The saturation field of the Hubbard model with correlated hopping on the Cairo pentagonal lattice

Spin-½ electrons move on an infinite two-dimensional lattice with sites A, B, C, D, E and F in each cell. Each cell's bonds, with the far end's cell offset in brackets, are of two types:
  α: A–C, A–E, B–D, B–E, B–F(1,0), D–A(1,0), B–C(0,1), F–A(0,1)
  β: C–D, E–F
Coordination numbers are 4 for A and B, and 3 for C, D, E and F.

  H = Σ_bonds [−t T_ij + κ(X_ij + X_ji)] + Σ_sites U d_i,

with T_ij = Σ_σ (c†_iσ c_jσ + h.c.), n_i = n_i↑ + n_i↓, d_i = n_i↑ n_i↓ and X_ij = Σ_σ (c†_iσ c_jσ + h.c.) n_i,−σ. Here t = 1, κ = −0.5 and U = 2. There is n = 1 electron per site. A field adds −ω times the total Sᶻ. What is the least ω = ω_c at which the state with all spins up is a ground state?

Bounds are rounded outwards (lower ones down, upper ones up), and Lanczos's values of Δ up. Percentages come from the printed bounds.

A lower bound on ω_c. The polarized state cannot hop, and is an eigenstate of H with energy 0 per site. If one flipped spin changes H by Δ, a dilute gas of them wins for ω < −Δ. Apply 2 S⁻_B + S⁻_C − S⁻_D − S⁻_E + S⁻_F, summed over the cells R with phase exp(ik·R) at k = (π, π). Lanczos's recursion from this state has the diagonal elements 0, 2, 307/241, ≈1.5778, ≈2.0184 and squared couplings 27, 241/12, ≈18.974, ≈22.828. Numbers marked ≈ are rounded from exact fractions, which the later steps use. Two vectors give Δ = 1 − √(1 + 27) ≤ −4.2915, and further ones −5.6629, −6.2529 and −6.6034.
A larger basis has every configuration, up to translation, that H reaches in a few steps from a flip within one site. With 146 of them, the lowest Δ is about −6.374 at k = (0, 0), −6.382 at (0, π/2), −6.261 at (0, π), −6.397 at (π/3, π/3), −6.428 at (2π/3, 2π/3), −6.358 at (π, π/2) and −6.437 at (π, π). At k = (π, π) the proved bounds are:
steps | configurations | ω_c is at least
1 | 26 | 4.2915
2 | 74 | 5.8568
3 | 146 | 6.4368
4 | 238 | 6.7327
6 | 506 | 7.0223
8 | 862 | 7.1331
The flip can also fall apart. A hole at k = (π, π) changes H by at most −2.5615, and a distant down electron at k = (0, 0) by at most −4.7445, so ω_c ≥ 7.306, which is better.

An upper bound. Spread the terms of one cell of H − ωSᶻ − μ Σ n_i over equivalent places in a cluster operator h, or in several (I, II, …). The whole is then a positive sum of symmetric copies of these, so if all spins up is lowest in each, it is an exact ground state. The table has the least ω for which this was proved, with each type of term's total shared equally and with the shares optimized. In equal sharing, each of several clusters counts once for every symmetric copy that it has per cell. The equivalent sites are A ~ B and C ~ D ~ E ~ F. Sites are named by position, so B10 is site B of cell (1,0).
row | sites | bonds | equal weights | optimized | excess over 7.306 | seconds
(a) | C00 D00; A00 C00 | 1β; 1α | 9.445 | 9.150 | 25% | <0.1
(b) | A00 C00 D00 | 1α 1β | 11.369 | 8.870 | 21% | <0.1
(c) | A00 C00 D00 E00 | 2α 1β | 9.615 | 8.718 | 19% | 0.2
(d) | A00 B00 E00 F00 | 2α 1β | 11.074 | 8.666 | 19% | 0.1
(e) | A00 B00 C00 D00 E00 | 4α 1β | 7.982 | 7.848 | 7.4% | 0.2
(f) | A00 B00 C00 D00 A10 | 3α 1β | 9.136 | 8.567 | 17% | 0.3
(g) | A00 B00 C00 D00 E00 F00 | 4α 2β | 9.430 | 7.807 | 6.9% | 0.7
(h) | B00 A01 B01 C01 D01 A11 | 4α 1β | 8.500 | 8.500 | 16% | 0.3
(i) | A00 B00 C00 D00 E00 F00 C01 | 5α 2β | 9.341 | 7.773 | 6.4% | 3
(j) | A00 B00 D00 E00 F00 C01 F10 | 5α 1β | 10.881 | 8.473 | 16% | 2

Row (a), with sites numbered from 1 as listed, has bonds β 12 in I and α 12 in II. At ω = 9.16 and μ = −0.17, take
  h on I = −2 T_12 − 2(X_12 + X_21)/2 + 2.001(n_1 + n_2)/2 − 12.013(Sᶻ_1 + Sᶻ_2)/2.
  h on II = −8 T_12 − 4 X_12 − 4 X_21 + 4 d_1 + 8 d_2 + 0.34 n_1 − 1.321 n_2 − 18.32 Sᶻ_1 − 24.627 Sᶻ_2.
All spins up has −4.0055 and −22.4545. With Sᶻ lower by ½, 1, 3/2, … the lowest levels exceed that by about 0.003, 0.007, 6.01, 12.01 on I; 0.01, 0.02, 21.71, 42.95 on II. So ω_c ≤ 9.16. The table's 9.150 has a separate certificate, not shown, with less rounded coefficients.

Row (b) has bonds α 12, β 23. At ω = 8.87 and μ = −0.565, take
  h = −8 T_12 − 2 T_23 − 4 X_12 − 4 X_21 − 0.369 X_23 − 1.631 X_32 + 4 d_1 + 9.386 d_2 − 1.386 d_3 + 1.13 n_1 + 0.389 n_2 + 1.871 n_3 − 17.74 Sᶻ_1 − 30.314 Sᶻ_2 − 5.166 Sᶻ_3.
All spins up has −23.22. The levels exceed that by about 0.08, 0.0004, 2.32, 6.66, 31.82, 53.22. So ω_c ≤ 8.87.

Row (e) has bonds α 13 15 24 25, β 34. At ω = 7.85 and μ = −0.822, take
  h = −4.053(T_13 + T_24)/2 − 3.947(T_15 + T_25)/2 − 2 T_34 − 1.71(X_13 + X_24)/2 − 2.29(X_15 + X_25)/2 − 1.688(X_31 + X_42)/2 − 2.312(X_51 + X_52)/2 − 2(X_34 + X_43)/2 + 4(d_1 + d_2)/2 + 4.551(d_3 + d_4)/2 + 3.449 d_5 + 1.644(n_1 + n_2)/2 + 2.218(n_3 + n_4)/2 + 1.07 n_5 − 15.7(Sᶻ_1 + Sᶻ_2)/2 − 19.868(Sᶻ_3 + Sᶻ_4)/2 − 11.532 Sᶻ_5.
All spins up has −18.618. The levels exceed that by about 0.002, 0.003, 0.16, 3.15, 7.49, 12.61, 18.90, 28.12, 37.77, 47.10. So ω_c ≤ 7.85. The table's 7.848 has a separate certificate.

Row (g) has bonds α 13 15 24 25, β 34 56. At ω = 7.81 and μ = −0.878, take
  h = −4.117(T_13 + T_24)/2 − 3.883(T_15 + T_25)/2 − 2.061 T_34 + 0.061 T_56 − 1.692(X_13 + X_24)/2 − 2.308(X_15 + X_25)/2 − 1.166(X_31 + X_42)/2 − 2.834(X_51 + X_52)/2 − 1.21(X_34 + X_43)/2 − 0.589 X_56 − 0.201 X_65 + 4(d_1 + d_2)/2 + 4.172(d_3 + d_4)/2 + 3.831 d_5 − 0.003 d_6 + 1.756(n_1 + n_2)/2 + 1.431(n_3 + n_4)/2 + 1.877 n_5 + 0.204 n_6 − 15.62(Sᶻ_1 + Sᶻ_2)/2 − 18.386(Sᶻ_3 + Sᶻ_4)/2 − 12.434 Sᶻ_5 − 0.42 Sᶻ_6.
All spins up has −18.162. The levels exceed that by about 0.002, 0.003, 0.04, 0.13, 0.54, 3.50, 7.95, 12.89, 18.77, 27.41, 37.05, 46.86. So ω_c ≤ 7.81. The table's 7.807 has a separate certificate.

Row (i) is best, and equal weights reach only 7.982. Result: 7.306 ≤ ω_c ≤ 7.773. So no larger complex can lie more than 0.467 per flip below the best of the trial states. The upper bound comes from row (i), by a separate certificate that is not shown.